Be³⁺ in a trap and in an electric field of 0.8, m = 2: finding a lower bound with a short, complete proof

An electron moves at distance r from a nucleus of charge 4 fixed at the origin. A harmonic trap of frequency 1 is centred on the origin. An electric field of 0.8 is parallel to z. E is the lowest level with angular momentum 2 about the z axis. In atomic units
  H = −∇²/2 + V, with V = −4/r + 4z/5 + r²/2.
A large variational calculation gives a computed E, which guides the searches but is not used in the proofs. The task is to prove a lower bound without a basis set, and to find an upper bound.

The configurations are |z| ≤ r. The lowest state is unique and has no nodes beyond those that its symmetry forces, so it is χ times a function of r and z, where χ = (x + iy)². As ∇²χ = 0, ∇²(χf) = χΔf, where Δf = ∇²f + 2∇χ·∇f/χ. Then
  |∇r|² = 1, |∇z|² = 1, ∇r·∇z = z/r, Δr = 6/r, Δz = 0.

The local energy of φ = χ exp(−S) is
  W = Hφ/φ = V + ΔS/2 − |∇S|²/2.
For any state ψ of this form, integration by parts gives ⟨ψ|H − W|ψ⟩ = ∫|∇ψ − ψ∇φ/φ|²/2 ≥ 0, so E ≥ inf W (Barta's inequality). Here S must be finite inside the region. It may have cusps, but no kink across a surface, which would add a delta function to W. To be checked by hand, the proof must be short, so allow at most 25 terms in the numerator of W minus a constant, as one fraction in r and z. Limits are for ε → 0⁺. Proved bounds are rounded outwards.

A beam search adds simple terms to S one at a time, within that limit, with constants sized from the variational calculation. At each step it keeps up to three forms of S, judged by their gap to the computed E and the length of the numerator, and in all it tries about 100. The steps below retrace the start of the winning form, and show in hindsight that all but the last fall short of the final bound. Each new term is compared with others that are picked afterwards, from those that do clearly worse, or from the best few of those that are too long for the search.

Start with S = αr + βz, for which
  W = (3α − 4)/r − α²/2 − β²/2 − αβz/r + 4z/5 + r²/2.
A search over simple configurations finds a few that bound inf W from above.
  At r = 1, z = 1 (along +z), W is W₁ = −α²/2 − αβ − β²/2 + 3α − 27/10.
  At r = 2, z = −2 (along −z), W is W₂ = −α²/2 + αβ − β²/2 + 3α/2 − 8/5.
So inf W ≤ W₁/3 + 2W₂/3 = −α²/2 + αβ/3 − β²/2 + 2α − 59/30 = 17/60 − (3α − β − 6)²/18 − (4β − 3)²/36. Whatever the coefficients, that is at most 0.29.

Some candidates for a term γf, with all the coefficients optimized (computed):
  f | terms in the numerator | best γ | inf W
  ln(2 + r + z) | 17 | 0.43 | 0.25
  r² − z² | 8 | 0.30 | 0.29
  r² | 6 | 0.30 | 0.43
  1/(3 + r − z) | 32 | −1.4 | 0.24
  z³/r² | 11 | no gain (meaning under about 1% of what is left to gain)
  ln(5 + r²) | 13 | 2.2 | 0.30
The winning form has f = r², for which Δf = 14, so that S = αr + βz + γr².
The winning form has two more terms, ln(1 + r − z) and ln(1 + r), which raise inf W to about 0.620 (computed). But no short proof is found beyond this step, so stop here.
This step's optimum has α ≈ 1.39, β ≈ 0.516 and γ ≈ 0.301. To leave room to round the coefficients, aim for E ≥ 0.4. The best bound proved along the way is E ≥ 0.616, with S = 73r/100 + 17z/25 + 43r²/100 + 21 ln(1 + r − z)/50 + 3 ln(1 + r)/10, but its proof is not short enough to check by hand.

Round the coefficients to fractions one at a time, optimizing the rest again. Repeat with larger denominators, and keep the shortest proof found. With S = 41r/30 + z/2 + 3r²/10,
  ∂S/∂r = 41/30 + 3r/5
  ∂S/∂z = 1/2
  ΔS = 41/(5r) + 21/5
Multiply W − 0.4 by D = 1800r, which is positive, one part at a time:
  D(V − 0.4) = −7200 − 720r + 1440rz + 900r³
  DΔS/2 = 7380 + 3780r
  D|∇S|²/2 = r(41 + 18r)² + 30z(41 + 18r) + 225r
    = 1906r + 1230z + 1476r² + 540rz + 324r³
  N = D(W − 0.4) = 180 + 1154r − 1230z − 1476r² + 900rz + 576r³
Put z = r − 2rv, with r ≥ 0 and 0 ≤ v ≤ 1. Then
  N = 180 − 76r − 576r² + 2460rv + 576r³ − 1800r²v = 4(1 − v)N₁ + 4vN₂
  N₁ = 45 − 19r − 144r² + 144r³
    Its terms come closest to cancelling near r = 0.8, so try simple squares, including some that are small there, and choose among them by linear programming:
    = 5(4 − 5r)²/2 + 9r(3 − 4r)² + 5 + 19r²/2
  N₂ = 45 + 596r − 594r² + 144r³
    Its terms come closest to cancelling near r = 2.1, so try simple squares, including some that are small there, and choose among them by linear programming:
    = 2r(15 − 7r)² + 2(2 − r)²(5 + 23r) + 5 + 2r
In the final forms, every term is a product of squares and of factors that are nonnegative in the allowed ranges, so W ≥ 0.4 everywhere, and E ≥ 0.4.

For an upper bound, try ψ = χP exp(−S), with S = αr and P a polynomial. With the parameters optimized (computed), a constant polynomial gives 0.895. Add up to three more terms, one at a time, for as long as each closes at least 5% of the gap to the computed E and leaves the working short.
For the first of them, eight candidates are tried. The best, and a few of those that do clearly worse, would give:
  r²: 0.803
  z: 0.758
  rz²: 0.885
  z²: 0.892
Keep z.
The other seven are tried for the next term, and are listed in the same way:
  r: 0.718
  z²: 0.753
  r²z: 0.754
Keep r.
The other six are tried for the next term, and are listed in the same way:
  r²z: 0.689
  r³: 0.682
  r²: 0.680
  rz: 0.682
Keep r².

Take S = 5r/2 and P = 1 − 2z + 4r − r². By the variational principle E ≤ ⟨WP² + |∇P|²/2⟩/⟨P²⟩, where ⟨X⟩ is the mean of X with weight |χ|² exp(−2S). Here
  W = V + ΔS/2 − |∇S|²/2 = 7/(2r) − 25/8 + 4z/5 + r²/2
  P² = 1 + 8r − 4z + 14r² − 16rz + 4z² − 8r³ + 4r²z + r⁴
  |∇P|²/2 = 10 − 8z/r − 8r + 4z + 2r²
Averaged over directions with weight |χ|², z → 0, z² → r²/7 and z³ → 0. The radial integral has the weight r⁶, with r from 0 to ∞. Every integrand is then a polynomial times an exponential, and ∫rⁿ exp(−kr) = n!/kⁿ⁺¹.
With the exact means, ⟨P²⟩ = 2581/125 and ⟨WP² + |∇P|²/2⟩ ≈ 14.08, which proves E ≤ 0.682.

Together, 0.4 ≤ E ≤ 0.682, a window of 0.282.